Contact forces on a line: energy bounds for AABBC with masses 2 : 6 : 1

Particles on a continuous line, at zero total momentum, have H = Σpᵢ²/2mᵢ − Σgᵢⱼ δ(xᵢ − xⱼ), with ħ = 1, masses m_A = 2, m_B = 6 and m_C = 1, and couplings g_AA = 1, g_AB = 4, g_AC = 2, g_BB = −1 and g_BC = 1. Like particles are bosons. Bound the bottom E of the spectrum of AABBC, and test its stability.

Bounds given as decimals are rounded outwards (lower ones down, upper ones up), and decimal values of ε down. Percentages come from the printed numbers.

Pairs. If the kinetic energy is shared out as Σaᵢⱼpᵢⱼ², with pᵢⱼ conjugate to xᵢ − xⱼ, each attractive pair contributes at least −g²/4a. With μ the reduced mass, the naive a = 1/(8μ) drops the pairs' overall motion, and Hall and Post's a = (mᵢ + mⱼ)/(2μΣm) does not. Their optimized version also mixes spectators' momenta into each pᵢⱼ (particles are numbered alphabetically). Percentages are gaps to the best upper bound, relative to its size.
The attractive pairs AA, AB, AC and BC get a = (1/8, 1/12, 3/16, 7/48) and E ≥ −2 + 4 × (−48) + 2 × (−16/3) + 2 × (−12/7) = −4370/21 (191%), or a = (2/17, 8/51, 9/68, 49/204) and E ≥ −17/8 + 4 × (−51/2) + 2 × (−68/9) + 2 × (−51/49) ≥ −121.32 (70%). With p₁₂ = (p₁ − p₂)/2, p₁₃ = (p₁ − p₃)/2 − (21/106)p₂ − (7/106)p₄ − (13/106)p₅, p₁₅ = (p₁ − p₅)/2 + (151/450)p₂ + (53/150)(p₃ + p₄) and p₃₅ = (p₃ − p₅)/2 + (43/106)(p₁ + p₂) + (83/212)p₄, the shares can be a = (0.061679, 0.21820, 0.23928, 0.095440), rounded down, and E ≥ −90.98 (27%).

Orderings. Cut space into the orderings of the particles, and split each contact's g into shares y and y′ for the two orderings that meet there. In one ordering, give the particles numbers u that step up by y from left to right. Completing the squares |∂ᵢΨ + 2mᵢuᵢΨ|², with Σmu shifted to 0, absorbs those shares and leaves the energy ε = −2[Σmu² − (Σmu)²/Σm], so E ≥ min ε. One choice is y = g/2. Another is Barta's, 2mᵢuᵢ = −∂ᵢ ln ψ for ψ = exp(−Σκᵢⱼ|xᵢ − xⱼ|) with κ = μg, and then ε is ψ's local energy. Mirror images are counted together.
Here κ = 1 (AA), 6 (AB), 4/3 (AC), −3 (BB) and 6/7 (BC).
ordering | ε for y = g/2 | 2mu from ψ | its ε
AABBC | −460/17 | −43/3, −37/3, 99/7, 57/7, 92/21 | −121.18
AABCB | −897/17 | −43/3, −37/3, 99/7, 8/3, 69/7 | −117.71
AACBB | −264/17 | −43/3, −37/3, 20/21, 111/7, 69/7 | −118.90
ABABC | −2872/17 | −43/3, 15/7, −1/3, 57/7, 92/21 | −66.90
ABACB | −2197/17 | −43/3, 15/7, −1/3, 8/3, 69/7 | −63.43
ABBAC | −684/17 | −43/3, 15/7, −27/7, 35/3, 92/21 | −96.61
ABBCA | −341/17 | −43/3, 15/7, −27/7, 12/7, 43/3 | −105.82
ABCAB | −2092/17 | −43/3, 15/7, 0, 7/3, 69/7 | −61.21
ABCBA | −56 | −43/3, 15/7, 0, −15/7, 43/3 | −103.49
ACABB | −1069/17 | −43/3, −12/7, −29/3, 111/7, 69/7 | −105.25
ACBAB | −2497/17 | −43/3, −12/7, 27/7, 7/3, 69/7 | −63.53
BAABC | −2316/17 | −69/7, −7/3, −1/3, 57/7, 92/21 | −24.61
BAACB | −1713/17 | −69/7, −7/3, −1/3, 8/3, 69/7 | −21.14
BABAC | −3232/17 | −69/7, −7/3, −27/7, 35/3, 92/21 | −54.33
BACAB | −224 | −69/7, −7/3, 0, 7/3, 69/7 | −18.92
BBAAC | −684/17 | −69/7, −111/7, 29/3, 35/3, 92/21 | −96.04
Halving is limited by BACAB, where u = (0, 2, 3, 4, 6) and E ≥ −2[265 − 51²/17] = −224 (214%). Barta's choice is limited by AABBC, and gives E ≥ −121.18 (70%).

Best shares. Maximizing min ε, with y + y′ ≥ g at each contact, is a convex problem, whose solution is rounded here. The last column compares its multipliers with the orderings' probabilities in the best one-term trial state, each rounded so that they add up to 1.
ordering | y | ε | probability
AABBC | 0.5, 3.32, −0.5, 1.24 | −74.37 | 0.116 / 0.084
AABCB | 0.5, 3, 0.58, −0.24 | −74.39 | 0.035 / 0.028
AACBB | 0.5, 3.02, 0.42, −0.5 | −73.90 | 0.024 / 0.018
ABABC | 2.77, 0.68, 1.01, 1.17 | −74.03 | 0.124 / 0.126
ABACB | 2.58, 1, 1.18, −0.17 | −74.17 | 0.036 / 0.041
ABBAC | 3.11, −0.5, 2.99, −0.44 | −74.33 | 0.157 / 0.135
ABBCA | 3.24, −0.5, 0.83, 2.44 | −74.37 | 0.057 / 0.048
ABCAB | 2.69, 0.1, 0.82, 1.14 | −73.92 | 0.034 / 0.041
ABCBA | 2.86, 0.17, 0.17, 2.86 | −74.15 | 0.026 / 0.022
ACABB | 2.1, −1.02, 3.09, −0.5 | −74.17 | 0.037 / 0.030
ACBAB | 2.2, 0.9, 0.91, 0.76 | −74.20 | 0.042 / 0.044
BAABC | 1.23, 0.5, 1.42, 1.13 | −74.11 | 0.079 / 0.117
BAACB | 1.42, 0.5, 1.57, −0.13 | −74.43 | 0.022 / 0.039
BABAC | 0.89, 0.83, 2.58, −0.2 | −73.90 | 0.106 / 0.125
BACAB | 1.31, 0.43, 0.43, 1.31 | −74.15 | 0.011 / 0.019
BBAAC | −0.5, 3.17, 0.5, −0.1 | −74.32 | 0.094 / 0.083
So E ≥ −74.43, and with six decimals in y, E ≥ −74.19 (3.8%, 0.1 s).

Upper bounds. The state exp(−Σ c × gap between neighbours) is continuous if each rate c depends only on the two groups that the gap separates, and an ordering then has weight Π1/c, as does its mirror image.
Barta's ψ has c = 43/3 (A|ABBC), 69/7 (B|AABC), 92/21 (C|AABB), 80/3 (AA|BBC), 256/21 (AB|ABC), 337/21 (AC|ABB), 180/7 (BB|AAC) and 263/21 (BC|AAB), and the weighted mean of its unrounded ε gives E ≤ −63.80. Rates (13, 14, 4.6, 24, 16, 15, 24, 16) give −70.13, and a sum of six such terms gives −71.45 (12 s).

Result. The same method bounds the fragments, whose energies are the break-up thresholds. For the whole cluster, −74.19 ≤ E ≤ −71.45. The thresholds obey E(AABB) ≥ −62.86, E(AABC) ≥ −35.68, E(ABBC) ≥ −31.51 and E(AAB) + E(BC) ≥ −28.25, and the rest are no lower than the last, so AABBC is stable by at least 8.5.